Moment hierarchy for a compass-type model on the Pt₃O₄ net, K = (−1, −1)

Spins 1/2 with Pauli matrices σ = (X, Y, Z) sit on the infinite Pt₃O₄ net (four- and three-coordinated sites). Its 3D cell has 14 sites (A1 to A4, B1, B2, C1 to C8), and C5(0,0,−1) is C5 shifted by (0,0,−1) cells. Each cell's 24 bonds form two symmetry classes:
class 1, K₁ = −1: x-bonds A1–C5, A1–C6, A2–C3, A2–C5(0,0,−1), A3–C3, A3–C8, A4–C6(0,0,1), A4–C8; y-bonds A1–C1, A1–C2, A2–C2, A2–C4, A3–C4(0,0,1), A3–C7, A4–C1, A4–C7(0,0,1) (making one-dimensional strands)
class 2, K₂ = −1: x-bonds B1–C1, B1–C4(−1,1,1), B2–C2, B2–C7(−1,−1,0); y-bonds B1–C5(0,1,0), B1–C8(−1,0,0), B2–C3(−1,0,0), B2–C6(0,−1,0) (making four-arm stars)
H = Σ K σᵞᵢσᵞⱼ counts each bond once. Here γ is the bond's own axis. Bound the ground-state energy per site, e.

Bounds and proved ranges are rounded outwards (lower ends down, upper ends up). Gaps and percentages come from the printed numbers.

Let k₁, k₂ be the means of ⟨σᵞσᵞ⟩ over each class. Then e = −(8/7)k₁ − (4/7)k₂. A symmetry that permutes the bonds' axes permutes X, Y and Z with them, by a rotation that includes time reversal if the permutation is odd. Squares give a first bound. Products are symmetrized, so that anticommuting strings cancel, and a string outside H is bounded by ±1.
Call A1 site 0 and C5, C6, C1, C2 sites 1 to 4, with T₁ = X₀X₁+X₀X₂+Y₀Y₃+Y₀Y₄. For V = −2.8 + T₁,
  0 ≤ V² = 7.84 − 5.6 T₁ + T₁².
On average T₁ = 4k₁ and T₁² ≤ 8, so −22.4 k₁ ≥ −15.84.
Call B1 site 0 and C1, C4(−1,1,1), C5(0,1,0), C8(−1,0,0) sites 1 to 4, with T₁ = X₀X₁+X₀X₂+Y₀Y₃+Y₀Y₄. For V = −2.8 + T₁,
  0 ≤ V² = 7.84 − 5.6 T₁ + T₁².
On average T₁ = 4k₂ and T₁² ≤ 8, so −22.4 k₂ ≥ −15.84.
Multiplying by 5/98 and 0.02551 and adding gives e ≥ −1.21225 + R, with the remainder R = −0.000005 k₂ (rounded away from zero). Since k₂ ≤ 1, R ≥ −0.00001. So e ≥ −1.2123.

Any state bounds e from above. These repeat a unit along the given cell vectors, perhaps with commuting or disjoint gates on top, so that interval arithmetic can evaluate them on the infinite lattice.
optimized unit | repeated by | e ≤
14 unentangled spins | (1,0,0) (0,1,0) (0,0,1) | −0.9035
14 spins with 24 commuting gates exp(−iθSᶻSᶻ), one a bond, in local axes | (1,0,0) (0,1,0) (0,0,1) | −0.9824
two 14-site clusters | (1,1,0) (1,−1,0) (0,0,1) | −0.9742
two 14-site clusters joined by five 4-site, two 3-site and one 2-site gate | (1,1,0) (1,−1,0) (0,0,1) | −0.9899

The matrix ⟨P†Q⟩ over any list of operators is positive semidefinite in every state. A ground state averaged over symmetries keeps its energy, so entries can be equated under translations and 16 point operations, and many vanish or coincide by spin symmetries and time reversal. Optimizing over the remaining entries, or moments, is a semidefinite program, whose dual certificate is verified in interval arithmetic. Lists are centred on A1, B1 and C1, with 1 included, and reach is the sum of an operator's sites' distances from the centre, in bonds. For example, with A1, C5, C1, C6 as sites 0 to 3, the matrix's real part includes
P \ Q | X₀ | X₁ | X₃ | iZ₀Y₂
X₀ | 1 | k₁ | k₁ | k₁
X₁ | k₁ | 1 | ⟨X₁X₃⟩ | 0
X₃ | k₁ | ⟨X₁X₃⟩ | 1 | 0
iZ₀Y₂ | k₁ | 0 | 0 | 1

rung | operators added (how many at each centre) | moments | e ≥ | relative gap to −0.9899 | uncertified k₁, k₂ | seconds
1 | X, Y, Z to reach 1 (15+15+12); H's own bond strings to reach 1 (4+4+3) | 5 | −1.2122 | 22% | 0.71, 0.71 | <0.1
2 | X, Y, Z to reach 6 (639+639+657); H's own bond strings to reach 7 (84+84+84) | 485 | −1.2122 | 22% | 0.71, 0.71 | 0.3
3 | other Pauli strings on bonds to reach 11 (2304+2304+2304) | 535 | −1.0838 | 9.5% | 0.63, 0.63 | 0.4
4 | products of spins two steps apart to reach 4 (378+378+351) | 979 | −1.0687 | 8.0% | 0.64, 0.59 | 1
5 | three-spin products to reach 5 (486+486+567) | 1179 | −1.0419 | 5.3% | 0.63, 0.56 | 2
6 | H's own bond strings to reach 9 (172+172+147); products of spins two steps apart to reach 8 (2538+2538+2349); three-spin products to reach 10 (3618+3618+3159) | 4341 | −1.0389 | 4.9% | 0.63, 0.56 | 39
Three-spin products live on connected triples.

Starting from rung 5's −1.0419, each group of operators is either dropped or extended by one shell, and the extensions' gains were used to choose rung 6:
operators | e ≥ if dropped | next reach (how many) | moments | e ≥ if extended
X, Y, Z | −1.0515 | not run | – | –
H's own bond strings | −1.0445 | 9 (172+172+147) | 1860 | −1.0416
other Pauli strings on bonds | −1.0519 | not run | – | –
products of spins two steps apart | −1.0508 | 6 (1206+1206+1053) | 1592 | −1.0406
three-spin products | −1.0687 | 6 (1134+1134+1053) | 1639 | −1.0408
Dropping three-spin products costs most, 0.0268 or 52% of that rung's gap. Of the extensions that were run, that of products of spins two steps apart gains most, 0.0013 or 2.5% of that rung's gap. Adding other Pauli strings on bonds gained 0.1284 at first, but only 0.01 of that is lost by dropping them now.

Rung 6 raises the −1.2123 worked out above to −1.0389, with a separate certificate that isn't printed. So −1.0389 ≤ e ≤ −0.9899, which is 0.0864 to 0.1354 below the unentangled state's −0.9035. Diagonalizing 14 sites with periods (1,0,0) (0,1,0) (0,0,1) gives an uncertified −1.0204. Minimizing and maximizing a mean under rung 5 and e ≤ −0.9899 bounds it too.
symmetry-averaged mean | rung 6, uncertified | best trial state | proved range
k₁ | 0.629 | 0.617 | 0.546 to 0.680
k₂ | 0.559 | 0.498 | 0.373 to 0.640

At other values of K₂, rung 5 and a state with commuting gates, its repeating unit and angles chosen afresh for each row, give these bounds, beside the rung's uncertified means:
K₂ | e ≥ | e ≤ | relative gap | k₁ | k₂
−1.75 | −1.2924 | −1.2268 | 5.3% | 0.61 | 0.60
−1.5 | −1.2075 | −1.1442 | 5.5% | 0.61 | 0.59
−1.25 | −1.1238 | −1.0626 | 5.8% | 0.62 | 0.58
−0.75 | −0.9630 | −0.9139 | 5.4% | 0.64 | 0.54
−0.5 | −0.8899 | −0.8598 | 3.5% | 0.66 | 0.48
0 | −0.8082 | −0.8081 | 0.012% | 0.71 | 0.00